Be³⁺ beside a point charge of −3 at a separation of 3, lowest π state: a two-sided bound from Temple's inequality, and the terms that raise the lower bound

An electron moves around two fixed point charges on the z axis: A, of charge 4, at z = −1.5, and B, of charge −3, at z = 1.5. Its distances are a from A and b from B. E is the lowest level with angular momentum 1 about the z axis. In atomic units, without the constant Coulomb energy between A and B,
  H = −∇²/2 + V, with V = 3/b − 4/a.
The task is to bound E from both sides, without a basis set. Proved bounds are rounded outwards at each step, starting from unrounded values. The window and the final percentages come from the printed energies, and a number after “at most” is rounded up.

Use the prolate spheroidal coordinates λ = (a + b)/3 and μ = (a − b)/3, and let p = λ² − μ², so that λ ≥ 1, −1 ≤ μ ≤ 1 and V = 14μ/(3p) − 2λ/(3p). The lowest state is unique and has no nodes beyond those that its symmetry forces, so it is χ times a function of λ and μ, where χ = x + iy. As ∇²χ = 0, ∇²(χf) = χΔf, where Δf = ∇²f + 2∇χ·∇f/χ. Then
  |∇λ|² = 4(λ² − 1)/(9p), |∇μ|² = 4(1 − μ²)/(9p), ∇λ·∇μ = 0, Δλ = 16λ/(9p), Δμ = −16μ/(9p).

Let E₁ be the next level among states of this form, or the start of their continuum if there is none. On these states (H − E)(H − E₁) ≥ 0, as no level lies between. For a trial state with mean ⟨H⟩ < E₁ and variance σ² = ⟨H²⟩ − ⟨H⟩², that gives
  ⟨H⟩ − σ²/(E₁ − ⟨H⟩) ≤ E ≤ ⟨H⟩ (Temple's inequality).
E₁ may be replaced by a proved lower bound that is still above ⟨H⟩, but not by a variational estimate, which is too high. So first bound E₁ from below.

Leaving out the nonnegative term 3/b can only lower each level. What is left is K = −∇²/2 − 4/a. This is hydrogen-like, with levels −8/n², and among all states with this angular momentum about the axis there is one with n = 2 below those with n = 3. This proves E₁ ≥ −8/9 ≥ −0.889.

So use E₁ ≥ −0.889. Now take ψ = χP exp(−S). For any function g,
  H(χg exp(−S)) = χ(Wg + ∇S·∇g − Δg/2) exp(−S), with W = V + ΔS/2 − |∇S|²/2.
The variance is the mean square of Hψ/ψ − ⟨H⟩, the deviation of the local energy. Each round shows how much of it lies in a few regions, but chooses its term by scanning a fixed list of 17 terms for P and 3 for S, with S limited to three terms in all. A constant in a denominator is tried at two values, and the better is used. Terms are ranked by the lower bound that they give. The best term, one of the next four, the one with the lowest ⟨H⟩ and a few drawn at random are shortlisted and optimized more thoroughly, and the best of them is kept. A large variational calculation, which is no part of the proof, is done first to set the regions and the constants, to measure gains and to judge when to stop.
The tables below are only computed. Those of the shortlists use unrounded values, and leave out near-ties with the best. For each state that is kept, P is optimized again after S is rounded, and ⟨H⟩ and σ² are enclosed by quadrature with rigorous error bounds.

Start with S = 2.73λ + 3.3μ and P = 1. The local energy is
  W = −1.6562(λ² − 1)/p − 2.42(1 − μ²)/p + 1.76λ/p + 26μ/(15p),
so its mean and variance follow from those of its terms, which are shown rounded:
  term | mean | covariances with the terms so far
  (λ² − 1)/p | 0.69956 | 0.0382957
  (1 − μ²)/p | 0.30044 | −0.0382957, 0.0382957
  λ/p | 0.95490 | −0.0339417, 0.0339417, 0.191620
  μ/p | −0.49573 | 0.0184338, −0.0184338, −0.178351, 0.173020
Then ⟨H⟩ ≈ −1.06432 and σ² ≤ 0.00511. Temple's correction is at most 0.00511/0.175 ≤ 0.0292, which proves −1.0936 ≤ E ≤ −1.0643.

Round 1. Of five regions, which may overlap, those with the most variance are:
  region | probability | share of σ² | mean deviation there
  a < 0.6 | 9% | 20% | within ±0.005
  μ < −0.92 | 9% | 15% | 0.063
  μ > −0.4 | 9% | 46% | 0.09
With S = αλ + βμ, some shortlisted terms for P have these values of ∇S·∇g − Δg/2:
  g = λμ⁴: (24λ(2μ⁴ − μ²) + 16βλ(μ³ − μ⁵) + 4αμ⁴(λ² − 1))/(9p)
  g = 1/λ: (4/λ³ + 4α/λ² + 4/λ − 4α)/(9p)
  g = μ²: (−4 + 8βμ + 20μ² − 8βμ³)/(9p)
With all the parameters optimized again for each shortlisted term:
  term | its coefficient | ⟨H⟩ | σ² | lower bound
  λμ⁴ in P | −0.055 | −1.06488 | 0.00303 | −1.0821
  1/λ in P | 0.44 | −1.06507 | 0.00366 | −1.0859
  μ² in P | −0.19 | −1.06511 | 0.00194 | −1.0762
  μ⁴ in S | 0.079 | −1.06490 | 0.00283 | −1.0810
  μ³ in S | −0.12 | −1.06500 | 0.00244 | −1.0789
  μ² in S | 0.25 | −1.06514 | 0.00178 | −1.0752
Keep μ² in S. Rounded, S = 2.75λ + 3.66μ + 0.26μ² and P = 1.
Then ⟨H⟩ ≈ −1.06507 and σ² ≤ 0.00181. Temple's correction is at most 0.00181/0.176 ≤ 0.0103, which proves −1.0754 ≤ E ≤ −1.0650.

Round 2. Of five regions, which may overlap, those with the most variance are:
  region | probability | share of σ² | mean deviation there
  a < 0.6 | 9% | 17% | −0.013
  λ > 2.13 | 7% | 41% | −0.10
  μ < −0.92 | 9% | 16% | −0.010
With S = αλ + βμ + γμ², some shortlisted terms for P have these values of ∇S·∇g − Δg/2:
  g = λ³: (12λ − 12αλ² − 36λ³ + 12αλ⁴)/(9p)
  g = 1/λ: (4/λ³ + 4α/λ² + 4/λ − 4α)/(9p)
  g = λμ²: (4λ(3μ² − 1) + 8βλ(μ − μ³) + 16γλ(μ² − μ⁴) + 4αμ²(λ² − 1))/(9p)
  g = μ: (4β + 8μ + 8γμ − 4βμ² − 8γμ³)/(9p)
  g = λ: (4α(λ² − 1) − 8λ)/(9p)
With all the parameters optimized again for each shortlisted term:
  term | its coefficient | ⟨H⟩ | σ² | lower bound
  λ³ in P | 0.029 | −1.066176 | 2.16×10⁻⁴ | −1.06740
  1/λ in P | 0.46 | −1.066172 | 2.10×10⁻⁴ | −1.06735
  λμ² in P | −0.020 | −1.065173 | 0.00175 | −1.07509
  μ in P | −0.91 | −1.065178 | 0.00162 | −1.07440
  λ in P | no gain (meaning under about 1% of what is left to gain)
Keep 1/λ in P, although λ³ in P gives a lower ⟨H⟩. Rounded, S = 2.54λ + 3.66μ + 0.26μ² and P = 1 + 0.47/λ.
Then ⟨H⟩ ≈ −1.066177 and σ² ≤ 2.11×10⁻⁴. Temple's correction is at most 2.11×10⁻⁴/0.177 ≤ 0.00120, which proves −1.06738 ≤ E ≤ −1.06617.

Round 3. Of five regions, which may overlap, those with the most variance are:
  region | probability | share of σ² | mean deviation there
  a < 0.6 | 9% | 20% | −0.003
  λ > 2.13 | 8% | 15% | −0.013
  μ > −0.4 | 8% | 48% | −0.002
With S = αλ + βμ + γμ², some shortlisted terms for P have these values of ∇S·∇g − Δg/2:
  g = 1/λ²: (12/λ⁴ + 8α/λ³ + 4/λ² − 8α/λ)/(9p)
  g = μ⁴: (8(7μ⁴ − 3μ²) + 16β(μ³ − μ⁵) + 32γ(μ⁴ − μ⁶))/(9p)
  g = μ²: (−4 + 8βμ + 20μ² + 16γμ² − 8βμ³ − 16γμ⁴)/(9p)
  g = μ³: (12(3μ³ − μ) + 12β(μ² − μ⁴) + 24γ(μ³ − μ⁵))/(9p)
With all the parameters optimized again for each shortlisted term:
  term | its coefficient | ⟨H⟩ | σ² | lower bound
  1/λ² in P | −0.59 | −1.066212 | 1.39×10⁻⁴ | −1.06700
  μ⁴ in P | 0.059 | −1.066193 | 1.12×10⁻⁴ | −1.06683
  μ² in P | no gain
  μ³ in P | −0.13 | −1.066189 | 1.03×10⁻⁴ | −1.06677
Keep μ³ in P, although 1/λ² in P gives a lower ⟨H⟩. Rounded, S = 2.55λ + 3.74μ + 0.42μ² and P = 1 + 0.48/λ − 0.137μ³.
Then ⟨H⟩ ≈ −1.0661829 and σ² ≤ 1.06×10⁻⁴. Temple's correction is at most 1.06×10⁻⁴/0.177 ≤ 5.99×10⁻⁴, which proves −1.066782 ≤ E ≤ −1.066182.

Round 4. Of five regions, which may overlap, those with the most variance are:
  region | probability | share of σ² | mean deviation there
  a < 0.6 | 9% | 15% | −0.001
  λ > 2.13 | 8% | 42% | −0.018
  μ < −0.92 | 9% | 17% | 0.005
With S = αλ + βμ + γμ², some shortlisted terms for P have these values of ∇S·∇g − Δg/2:
  g = 1/(1 + λ): (4α(1 − λ²)/(1 + λ)² + 8λ/(1 + λ)² + 4(1 − λ²)/(1 + λ)³)/(9p)
With all the parameters optimized again for each shortlisted term:
  term | its coefficient | ⟨H⟩ | σ² | lower bound
  1/(1 + λ) in P | 2.9 | −1.0662118 | 7.59×10⁻⁵ | −1.066640
  1/λ² in P | −0.35 | −1.0662184 | 6.26×10⁻⁵ | −1.066572
  λ³ in P | 0.012 | −1.0662382 | 1.50×10⁻⁵ | −1.066323
Keep λ³ in P. Rounded, S = 2.69λ + 3.76μ + 0.46μ² and P = 1 + 0.23/λ − 0.15μ³ + 0.012λ³.
Then ⟨H⟩ ≈ −1.06623799 and σ² ≤ 1.53×10⁻⁵. Temple's correction is at most 1.53×10⁻⁵/0.177 ≤ 8.65×10⁻⁵, which proves −1.0663245 ≤ E ≤ −1.0662379.

Round 5. Of five regions, which may overlap, those with the most variance are:
  region | probability | share of σ² | mean deviation there
  λ > 2.13 | 9% | 25% | 0.0006
  μ < −0.92 | 9% | 19% | 0.0022
  μ > −0.4 | 8% | 35% | −0.0021
With S = αλ + βμ + γμ², some shortlisted terms for P have these values of ∇S·∇g − Δg/2:
  g = λ²: (4 − 8αλ − 20λ² + 8αλ³)/(9p)
  g = μ⁵: (40(2μ⁵ − μ³) + 20β(μ⁴ − μ⁶) + 40γ(μ⁵ − μ⁷))/(9p)
With all the parameters optimized again for each shortlisted term:
  term | its coefficient | ⟨H⟩ | σ² | lower bound
  λ² in P | 0.027 | −1.0662405 | 9.53×10⁻⁶ | −1.066294
  1/(5 + λ − μ) in P | −1.2 | −1.0662391 | 1.21×10⁻⁵ | −1.066307
  λ in P | 0.063 | −1.0662400 | 1.08×10⁻⁵ | −1.066301
  λμ² in P | −0.0092 | −1.0662392 | 1.28×10⁻⁵ | −1.066311
  μ⁵ in P | 0.0030 | −1.0662381 | 1.48×10⁻⁵ | −1.066321
Keep λ² in P. Rounded, S = 2.75λ + 3.76μ + 0.463μ² and P = 1 + 0.2/λ − 0.154μ³ + 0.0095λ³ + 0.0273λ².
Then ⟨H⟩ ≈ −1.06624039 and σ² ≤ 9.70×10⁻⁶. Temple's correction is at most 9.70×10⁻⁶/0.177 ≤ 5.49×10⁻⁵, which proves −1.0662953 ≤ E ≤ −1.0662403.
In one more round, the best term closes less than a fifth of the gap from the last table's best bound to the large calculation's E, so stop here.

The window is 5.5×10⁻⁵ wide, at most 5.2×10⁻⁵ of the binding energy below the continuum for this symmetry at 0. The large variational calculation gives E ≈ −1.0662433 and E₁ ≤ −0.272 (computed). So 95% of the window lies below E, and a better bound on E₁ could cut Temple's correction by at most 78%.